The order of the low levels of two electrons on charges 2 and 1/2 at R = 1.5 bohr

Two electrons move in the continuum around fixed point charges: X(1) and X(2) are a distance R apart, where R = 1.5. In atomic units Ĥ = h₁ + h₂ + 1/r₁₂, with h = −∇²/2 − 2/r_X(1) − (1/2)/r_X(2). Energies omit the Coulomb energy among the centres, 1/1.5 ≈ 0.667. The point group is C∞v, of whose rotations about the z axis only multiples of 45° are used to sort the states. Levels are numbered 1¹Σ⁺, 2¹Σ⁺, … in each sector. How much of their order can be proved?

Bounds are rounded outwards (lower ones down, upper ones up). Gaps come from the printed numbers.

The states of h below −0.16 are counted by the eigenvalues above 1 of its Birman–Schwinger kernel. Expanding that in 1300 Sturmians, with a bound on the rest, shows that eigenvalue number 31 is at most 0.898, so there are only 30: 10×σ + 6×π + 3×δ + φ. Gaussian orbitals |i⟩ approximate those, and 3×π + 5×σ + δ more allow for correlation. Bounds on their residuals prove h ≥ Σ eᵢ|i⟩⟨i| − 0.16(1 − P), where P projects on all 43. These are the main ones used below, with their radius about the centre of charge, their mean inverse distance from each kind of centre (which shows where they sit) and their e:

orbital | √⟨r²⟩ | ⟨1/r_X(1)⟩ | ⟨1/r_X(2)⟩ | e
1σ | 0.896 | 2.00 | 0.69 | −2.3377
2σ | 2.09 | 0.64 | 0.88 | −0.8693
1π | 2.40 | 0.56 | 0.46 | −0.7157
3σ | 3.00 | 0.54 | 0.34 | −0.6605

Without repulsion a configuration has its bare energy, the sum of its e. A state with an electron outside P is only known to lie above −2.3377 − 0.16 = −2.4977, a ceiling on every bound from these orbitals. Bazley's projection restores part of the repulsion: by Cauchy–Schwarz, 1/r₁₂ is at least the operator that is (Q r₁₂ Q)⁻¹ on a set Q of configurations and 0 elsewhere, so that replacement lowers every level. Here Q holds all 1849 products, and the true Ĥ in the same space gives upper bounds (13 s). Each gap is relative to the level's distance below the one-electron ion at −2.337.

level | leading configuration (uncertified) | its bare energy | lower | upper | gap
1¹Σ⁺ | (1σ)² 93% | −2.3377 − 2.3377 = −4.6754 | −3.619 | −3.568 | 4.1%
1³Σ⁺ | 1σ 2σ 87% | −2.3377 − 0.8693 = −3.2070 | −2.744 | −2.738 | 1.5%
2¹Σ⁺ | 1σ 2σ 72% | −2.3377 − 0.8693 = −3.2070 | −2.680 | −2.666 | 4.3%
2³Σ⁺ | 1σ 3σ 81% | −2.3377 − 0.6605 = −2.9982 | −2.627 | −2.623 | 1.4%
1³Π | 1σ 1π 82% | −2.3377 − 0.7157 = −3.0534 | −2.626 | −2.622 | 1.4%
1¹Π | 1σ 1π 70% | −2.3377 − 0.7157 = −3.0534 | −2.603 | −2.598 | 1.9%
3¹Σ⁺ | 1σ 3σ 68% | −2.3377 − 0.6605 = −2.9982 | −2.599 | −2.592 | 2.7%

The same calculation puts every other level at −2.498 or above, so exactly 3·1 + 1·2 + 2·3 + 1·6 = 17 states lie lower, counting each level's spin and spatial degeneracy. The proved order is 1¹Σ⁺ < 1³Σ⁺ < 2¹Σ⁺ < {2³Σ⁺, 1³Π} < {1¹Π, 3¹Σ⁺}, with overlapping enclosures in braces. Repulsion puts 2³Σ⁺ below 1¹Π, although 1σ 3σ starts 0.0552 above 1σ 1π.

Separate Temple–Lehmann bounds with correlated Gaussians narrow 1¹Σ⁺ to [−3.5734186, −3.5734087], 1³Σ⁺ to [−2.740150, −2.740026], 2¹Σ⁺ to [−2.66995, −2.66981], 1³Π to [−2.622964, −2.622801] and 3¹Σ⁺ to [−2.59377, −2.59360]. That sharpens the order to 1¹Σ⁺ < 1³Σ⁺ < 2¹Σ⁺ < 2³Σ⁺ < 1³Π < 1¹Π < 3¹Σ⁺.

Where one configuration makes up at least half of both a triplet and a singlet of the same symmetry, the best of these enclosures test Hund's rule. The means are those of the pure configuration in each spin:

configuration | levels | ⟨r₁₂⟩ | ⟨1/r₁₂⟩ | singlet − triplet | lower level
1σ 2σ | 1³Σ⁺, 2¹Σ⁺ | 2.28, 2.09 | 0.519, 0.655 | [0.070076, 0.070340] | triplet
1σ 3σ | 2³Σ⁺, 3¹Σ⁺ | 2.83, 2.77 | 0.418, 0.509 | [0.02923, 0.03340] | triplet
1σ 1π | 1³Π, 1¹Π | 2.42, 2.26 | 0.496, 0.583 | [0.019801, 0.024964] | triplet